Glauber dynamics of a lattice gas on the anisotropic honeycomb lattice

Every site of the anisotropic honeycomb lattice (each site has 2 zigzag bonds and 1 vertical bond) has a particle (●) or none (○). A configuration's weight has a factor 0 per zigzag bond with both ends occupied, 1/4 per vertical bond with both ends occupied and 1/2 per particle. At rate 1 each site is redrawn given the rest. Bound the generator's least nonzero decay rate Δ, for all large periodic systems whose sides are multiples of 6 cells.

All bounds and ranges are rounded outwards (lower limits down, upper ones up). The percentage width comes from the printed bounds.

Dobrushin's bound. A one-site difference between two coupled copies heals at rate 1. It spreads to a neighbour no faster than its influence, the total variation by which it changes that neighbour's law. So Δ ≥ 1 − Σ influence. Throughout, outside neighbours are treated as independent, even if shared or adjacent, which only adds cases. A site's law, as one neighbour (the partner) changes, with one row for each value of its odds:
other neighbours | odds ●:○ without the partner | P(●) if the partner is ●, ○ | influence
zigzag bond:
zigzag ●, vertical ● | 0:1 | 0, 0 | 0
zigzag ○, vertical ● | 1:8 | 0, 1/9 | 1/9
zigzag ○, vertical ○ | 1:2 | 0, 1/3 | 1/3
vertical bond:
zigzag ●● | 0:1 | 0, 0 | 0
zigzag ○○ | 1:2 | 1/9, 1/3 | 2/9
Here 1 − (2·1/3 + 1·2/9) gives Δ ≥ 1/9.

Pairs. Minus the generator is a sum H of projectors hₓ = 1 − (conditional average over site x), which commute unless adjacent, so H² ≥ H + Σ{h,h′} over bonds. Also {h,h′} ≥ −c(h + h′), with c the two sites' maximal correlation given the rest. The largest distinct values:
bond | their odds without each other | joint weights | c²
zigzag | 1:2, 1:2 | [[0,1], [1,2]] | 1²/(1·3·1·3) = 1/9
vertical | 1:2, 1:2 | [[1,8], [8,16]] | 48²/(9·24·9·24) = 4/81
So the largest c on each bond equals the largest influence, and this gains nothing on Dobrushin.

The coefficient of h may depend on the other sites, which h leaves alone. An exact check shows {h,h′} + ah + a′h′ ≥ 0 with these a, listed by the site's odds without its partner, for partner ●, ○ (a dash where h vanishes):
zigzag bond: 1:8 → –, 0.12; 1:2 → –, 0.34
vertical bond: 1:2 → 0.61, 0.16
Over its bonds, a site's a add up to 2·0.12 + 0.61 = 0.85 amid zigzag ○○, vertical ●; 2·0.34 + 0.16 = 0.84 amid zigzag ○○, vertical ○. The largest possible sum is 0.85, so Δ ≥ 0.15.

Clusters. A semidefinite program shares the products in H² among the bonds and the connected sets of k sites, so that each set's Σb{h,h′} + Σah is ≥ 0 for every boundary. Then Δ ≥ 1 − Σa, summed over the sets that contain a site.
k | shapes | boundary cases | Δ ≥ (each a constant) | Δ ≥ (each a depends on the neighbours) | unknowns in the latter | seconds
2 | 2 | 7 | 0.111 | 0.174 | 4 | 0.02
3 | 2 | 30 | 0.249 | 0.288 | 19 | 0.05
4 | 5 | 93 | 0.340 | 0.353 | 52 | 0.2
5 | 8 | 332 | 0.361 | 0.371 | 143 | 1
Without the positive products of non-neighbours, k = 5 gives 0.238.

Upper bound. Δ ≤ ⟨H²⟩/⟨H⟩ for any test function. Take Σεₓuₓ, with u = 1, 0 on ●, ○ and ε alternating in sign. With dₓ = hₓuₓ, the ratio is 1 + 2Σ_bonds Re(ε*ε′)⟨dd′⟩/Σ_sites |ε|²⟨d²⟩. Each average lies between its extremes over all boundary conditions of a surrounding patch:
patch | ⟨d²⟩ | ⟨dd′⟩ zigzag | ⟨dd′⟩ vertical | Δ ≤
6 sites (0.01 s) | 0.098 to 0.191 | 0.0199 to 0.0556 | 0.0117 to 0.042 | 0.731
10 sites (0.02 s) | 0.098 to 0.147 | 0.0202 to 0.0466 | 0.0117 to 0.0309 | 0.646
14 sites (0.03 s) | 0.107 to 0.147 | 0.0206 to 0.0311 | 0.0117 to 0.0202 | 0.641
20 sites (0.5 s) | 0.127 to 0.146 | 0.024 to 0.0311 | 0.0147 to 0.02 | 0.571
Per cell, the last is 1 + (−4·0.024 − 2·0.0147)/(2·0.146). So 0.371 ≤ Δ ≤ 0.571, a width of 35% of the upper bound.